Bounds on ground-state correlations in the spinless t–V model on the ladder with unequal legs at n = 1/4

Spinless fermions move on an infinite one-dimensional lattice with sites A and B in each cell. Each cell's bonds, with the far end's cell offset in brackets, are of three types:
  α (one leg): A–A(1), with t = 1, V = −1
  β (the other leg): B–B(1), with t = 0.8, V = −0.8
  γ (rungs): A–B, with t = 1, V = −1
Each site has three bonds.

  H = Σ_bonds [−t T_ij + V n_i n_j],

with T_ij = c†_i c_j + h.c. and n_i = c†_i c_i. There are n = 1/4 fermions per site, or 1/2 per cell, and e is the ground-state energy per site. What can be proved about ⟨n(B0) n(B1)⟩ and ⟨T(A0,B0)⟩ and about other local means, in any ground state averaged over the translations and point symmetries of H? Sites are named by position, so B1 is site B of cell 1.

Bounds and proved ranges are rounded outwards (lower ends down, upper ends up), and a tiny safety margin can shift even round values. Percentages and ratios come from the printed numbers.

The state's expectation values (moments) have the given density, and obey four more kinds of constraint. Minimizing and maximizing a mean over all symmetric moments that do so is a semidefinite program, whose dual certifies the range.

Positivity: ⟨O†O⟩ ≥ 0 for every O on one bond, and for all linear combinations of the following. Operators are taken from windows: those of radius 0 to 5, counted in bonds, around the sites A0 B0 A1 hold 3, 7, 11, 15, 19 and 23 sites. The largest supplies c_i. That of radius 4 supplies n_i; c†_i c_j; c_i c_j; ñ_i c_j. Here a pair i, j is a bond; ñ_i = n_i − ½. Adjoints are included. Positivity is also imposed for all O on the sites A0 B0 A1 B1 A2 B2. These involve 685 moments and give e ≥ −0.58886.

Energy: a ground state lies below every trial state. Uncorrelated sites, filled at random, have energy −0.0875. A Hartree–Fock state with about equal densities on equivalent sites gives e ≤ −0.57423. Matrix-product states of bond dimension 16 and 40 give e ≤ −0.57893 and −0.57910. So the moments' energy is held below −0.57910.

Stationarity: ⟨[H, O]⟩ = 0 for every number-conserving O. A search among O of low degree gave 18 independent equations with no new moments, raising the bound to −0.58873. An example follows.
O = c†_i c_j − h.c., with i = B0, j = A0, gives after merging equivalent terms
  −2⟨n(A0)⟩ + 2⟨n(B0)⟩ + 0.4⟨T(A0,B1)⟩ + 2⟨n(A1) T(A0,B0)⟩ − 1.6⟨n(B1) T(A0,B0)⟩ = 0.
From the best trial state's unrounded means these terms are about −0.6029, 0.3971, 0.1222, 0.1862 and −0.1026, which cancel to four decimals. Without stationarity, the moments found at the lowest and highest ⟨n(B0) n(B1)⟩ make it −0.12 and 0.12.

Stability: the state is a ground state of H − μN for some chemical potential μ, so ⟨O†[H − μN, O]⟩ ≥ 0. This is imposed for linear combinations of one-site operators from the window of radius 4. Since μ is unknown, they have to conserve N. For Hermitian O it is the sum rule ⟨[O, [H, O]]⟩ ≥ 0:
  O = n(B0) gives ⟨T(A0,B0)⟩ + 1.6⟨T(B0,B1)⟩ ≥ 0.

The table has the proved ranges as constraints are added, and then as some are weakened again.
constraints | ⟨n(B0) n(B1)⟩ | ⟨T(A0,B0)⟩ | seconds
single bonds and energy | 0.0000 to 0.2816 | 0.015 to 0.501 | <0.1
positivity and energy | 0.0107 to 0.0801 | 0.311 to 0.500 | 4
+ stationarity | 0.0191 to 0.0594 | 0.315 to 0.488 | 4
+ stability | 0.0191 to 0.0594 | 0.315 to 0.488 | 4
no energy ceiling | 0.0000 to 0.3046 | −0.019 to 0.495 | 3
no energy ceiling and no stability | 0.0000 to 0.3057 | −0.498 to 0.495 | 3
For ⟨n(B0) n(B1)⟩, stationarity narrows the range by 42%. With no ceiling it is 7.6 times as wide. For ⟨T(A0,B0)⟩, stationarity narrows the range by 8.5%. With no ceiling it is 3.0 times as wide, and there stability cuts 48% of the range.

With all constraints, the proved ranges are these, beside uncertified values.
mean | bonds apart | proved range | best trial state | mean field
⟨n(B0)⟩ | 0 | 0.189 to 0.224 | 0.199 | 0.202
⟨n(A0)⟩ | 0 | 0.276 to 0.311 | 0.301 | 0.298
⟨T(A0,B0)⟩ | 1 | 0.315 to 0.488 | 0.483 | 0.490
⟨T(B0,B1)⟩ | 1 | 0.234 to 0.346 | 0.245 | 0.250
⟨T(A0,A1)⟩ | 1 | 0.366 to 0.430 | 0.386 | 0.387
⟨T(B0,B2)⟩ | 2 | −0.042 to 0.165 | −0.014 | −0.016
⟨T(A0,A2)⟩ | 2 | −0.022 to 0.168 | 0.015 | 0.016
⟨T(A0,B1)⟩ | 2 | 0.203 to 0.315 | 0.306 | 0.311
⟨T(A0,B2)⟩ | 3 | −0.033 to 0.077 | −0.001 | −0.003
⟨n(B0) n(B1)⟩ | 1 | 0.0191 to 0.0594 | 0.0319 | 0.0251
⟨n(A0) n(A1)⟩ | 1 | 0.039 to 0.089 | 0.067 | 0.052
⟨n(A0) n(B0)⟩ | 1 | 0.000 to 0.068 | 0.0004 | 0.0001
⟨n(A0) n(A2)⟩ | 2 | 0.049 to 0.118 | 0.088 | 0.089
⟨n(A0) n(B1)⟩ | 2 | 0.025 to 0.068 | 0.033 | 0.036
⟨n(B0) n(B2)⟩ | 2 | 0.015 to 0.082 | 0.040 | 0.041
⟨n(A0) n(B2)⟩ | 3 | 0.025 to 0.088 | 0.055 | 0.060

The ranges prove, for instance, ⟨n(A0)⟩ > ⟨n(B0)⟩ and ⟨T(A0,A1)⟩ > ⟨T(B0,B1)⟩. They exclude the mean-field value of ⟨T(A0,B0)⟩. The energy itself is known to 2.0% of the 0.49160 gained over the uncorrelated sites: −0.58873 ≤ e ≤ −0.57910.